Weighted Anderson clusters for a spin-½ Heisenberg strip with three sites and three triangles per cell

Each cell n ∈ ℤ has spins aₙ, bₙ and cₙ of length ½ (ħ = 1), and

H = Σₙ [aₙ·bₙ + bₙ·cₙ + aₙ·cₙ + aₙ·aₙ₊₁ + cₙ·cₙ₊₁ + cₙ·aₙ₊₁].

Bound the ground-state energy per cell, e, by sharing each coupling among its copies in a finite cluster, equally and then optimally.

Gaps come from the printed, rounded bounds.

If the translates of K add up to H, then e is at least K's lowest level. All bounds are verified and rounded outwards. On the consecutive sites c₁, a₂, b₂, c₂, a₃ (written c₁…a₃), equal shares give

K = a₂·b₂ + b₂·c₂ + a₂·c₂ + a₂·a₃ + c₁·c₂ + (1/2) (c₁·a₂ + c₂·a₃).

The sectors of K begin at −1.940 for total spin ½ (5 multiplets), −0.791 for 3/2 (4) and 1.5 for 5/2 (1). The lowest is a root of 8λ³ + 24λ² + 18λ + 3. So e ≥ −1.940.

On a₁…a₃, equal shares give

K = (1/2) (a₁·b₁ + a₂·b₂ + b₁·c₁ + b₂·c₂ + a₁·c₁ + a₂·c₂ + a₁·a₂ + a₂·a₃ + c₁·a₂ + c₂·a₃) + c₁·c₂.

The sectors of K begin at −1.838 for total spin ½ (14 multiplets), −1.397 for 3/2 (14), −0.342 for 5/2 (6) and 1.5 for 7/2 (1). So e ≥ −1.838.

The lowest multiplet has ⟨a₁·b₁⟩ = −0.63 and ⟨a₂·b₂⟩ = −0.42; ⟨b₁·c₁⟩ = −0.20 and ⟨b₂·c₂⟩ = −0.29; ⟨a₁·c₁⟩ = 0.12 and ⟨a₂·c₂⟩ = 0.18; ⟨a₁·a₂⟩ = −0.30 and ⟨a₂·a₃⟩ = −0.42; ⟨c₁·a₂⟩ = −0.247 and ⟨c₂·a₃⟩ = −0.290. To first order, moving part of a positive coupling to a copy with a higher mean raises the level, though the joint optimum need not follow this for every copy. Optimizing and rounding gives

K = 0.1 a₁·b₁ + 0.9 a₂·b₂ + 0.4 b₁·c₁ + 0.6 b₂·c₂ − 0.4 a₁·c₁ + 1.4 a₂·c₂ + 0.5 a₁·a₂ + 0.5 a₂·a₃ + c₁·c₂ + 0.8 c₁·a₂ + 0.2 c₂·a₃.

The sectors of K begin at −1.775 for total spin ½, −1.652 for 3/2, −1.114 for 5/2 and 1.5 for 7/2. So e ≥ −1.775. This cluster's −1.774 in the table below uses the shares before rounding.

Matrix-product states of bond dimension χ give e ≤ −1.369 (χ = 2), −1.530 (χ = 4), −1.562 (χ = 8), −1.569 (χ = 16) and −1.571 (χ = 32 to 48). For 12 of the 26 clusters tried, picked by their results, the table has the lower bound with equal shares, that level's total spin, and the bound with optimized shares. A gap is the distance to −1.571 as a fraction of |e| ≈ 1.571.

cluster | spins | states | equal shares | total spin | gap | optimized | gap | time
c₁…a₃ | 5 | 32 | −1.940 | ½ | 23% | −1.940 | 23% | 0.01 s
b₁…a₃ | 6 | 64 | −1.970 | 0 | 25% | −1.940 | 23% | 0.01 s
a₁…a₃ | 7 | 128 | −1.838 | ½ | 17% | −1.774 | 13% | 0.04 s
c₁…a₄ | 8 | 256 | −1.799 | 0 | 15% | −1.668 | 6.2% | 0.06 s
a₁…c₃ | 9 | 512 | −1.728 | ½ | 10% | −1.657 | 5.5% | 0.07 s
a₁…a₄ | 10 | 1024 | −1.751 | 0 | 11% | −1.651 | 5.1% | 0.2 s
a₁…b₄ | 11 | 2048 | −1.697 | ½ | 8.0% | −1.638 | 4.3% | 0.2 s
b₁…c₄ | 11 | 2048 | −1.697 | ½ | 8.0% | −1.638 | 4.3% | 0.2 s
c₁…a₅ | 11 | 2048 | −1.694 | ½ | 7.8% | −1.621 | 3.2% | 0.2 s
b₁…a₅ | 12 | 4096 | −1.718 | 0 | 9.4% | −1.621 | 3.2% | 2 s
a₁…a₅ | 13 | 8192 | −1.677 | ½ | 6.7% | −1.611 | 2.5% | 1 s
c₁…a₆ | 14 | 16384 | −1.686 | 0 | 7.3% | −1.606 | 2.2% | 9 s

So −1.606 ≤ e ≤ −1.571. The lower bound comes from the row c₁…a₆, whose shares are listed below. Optimized, c₁…a₄ already beats the −1.677 of 13 spins with equal shares.

On c₁…a₆, the rounded shares below, listed from left to right, prove e ≥ −1.606. At the optimum, some state of the lowest level gives all copies of a term one mean. The means are uncertified.

term | copies' means at equal shares | new shares | common mean at the optimum | trial state
aₙ·bₙ | −0.50, −0.45, −0.40, −0.39 | 0.06, 0.32, 0.41, 0.21 | −0.425 | −0.421
bₙ·cₙ | −0.39, −0.40, −0.45, −0.50 | 0.21, 0.41, 0.32, 0.06 | −0.425 | −0.421
aₙ·cₙ | 0.22, 0.19, 0.19, 0.22 | 0.18, 0.32, 0.32, 0.18 | 0.213 | 0.206
aₙ·aₙ₊₁ | −0.31, −0.35, −0.28, −0.47 | 0.15, 0.38, 0.35, 0.12 | −0.323 | −0.304
cₙ·cₙ₊₁ | −0.47, −0.28, −0.35, −0.31 | 0.12, 0.35, 0.38, 0.15 | −0.323 | −0.304
cₙ·aₙ₊₁ | −0.39, −0.24, −0.30, −0.24, −0.39 | 0.01, 0.27, 0.44, 0.27, 0.01 | −0.322 | −0.327

Periodic rings have the uncertified energies per cell −1.3981 for 3 cells (above [−1.606, −1.571]), −1.6160 for 4 (below) and −1.5150 for 5 (above).

With coupling J on cₙ·aₙ₊₁, the cluster a₁…a₃ has these rounded best shares. The upper bounds use χ ≤ 16.

J | equal-share bound | shares of aₙ·bₙ | bₙ·cₙ | aₙ·cₙ | aₙ·aₙ₊₁ | cₙ·aₙ₊₁ | e ≥ | e ≤
0.25 | −1.726 | 0.25, 0.75 | 0.5, 0.5 | 0.25, 0.75 | 0.5, 0.5 | 0.25, 0 | −1.694 | −1.401
0.5 | −1.744 | 0.2, 0.8 | 0.5, 0.5 | 0.1, 0.9 | 0.5, 0.5 | 0.4, 0.1 | −1.707 | −1.439
1.5 | −2.011 | 0.05, 0.95 | 0.4, 0.6 | −0.8, 1.8 | 0.4, 0.6 | 1.15, 0.35 | −1.907 | −1.762
2 | −2.250 | 0, 1 | 0.5, 0.5 | −0.8, 1.8 | 0.2, 0.8 | 1.7, 0.3 | −2.127 | −2.002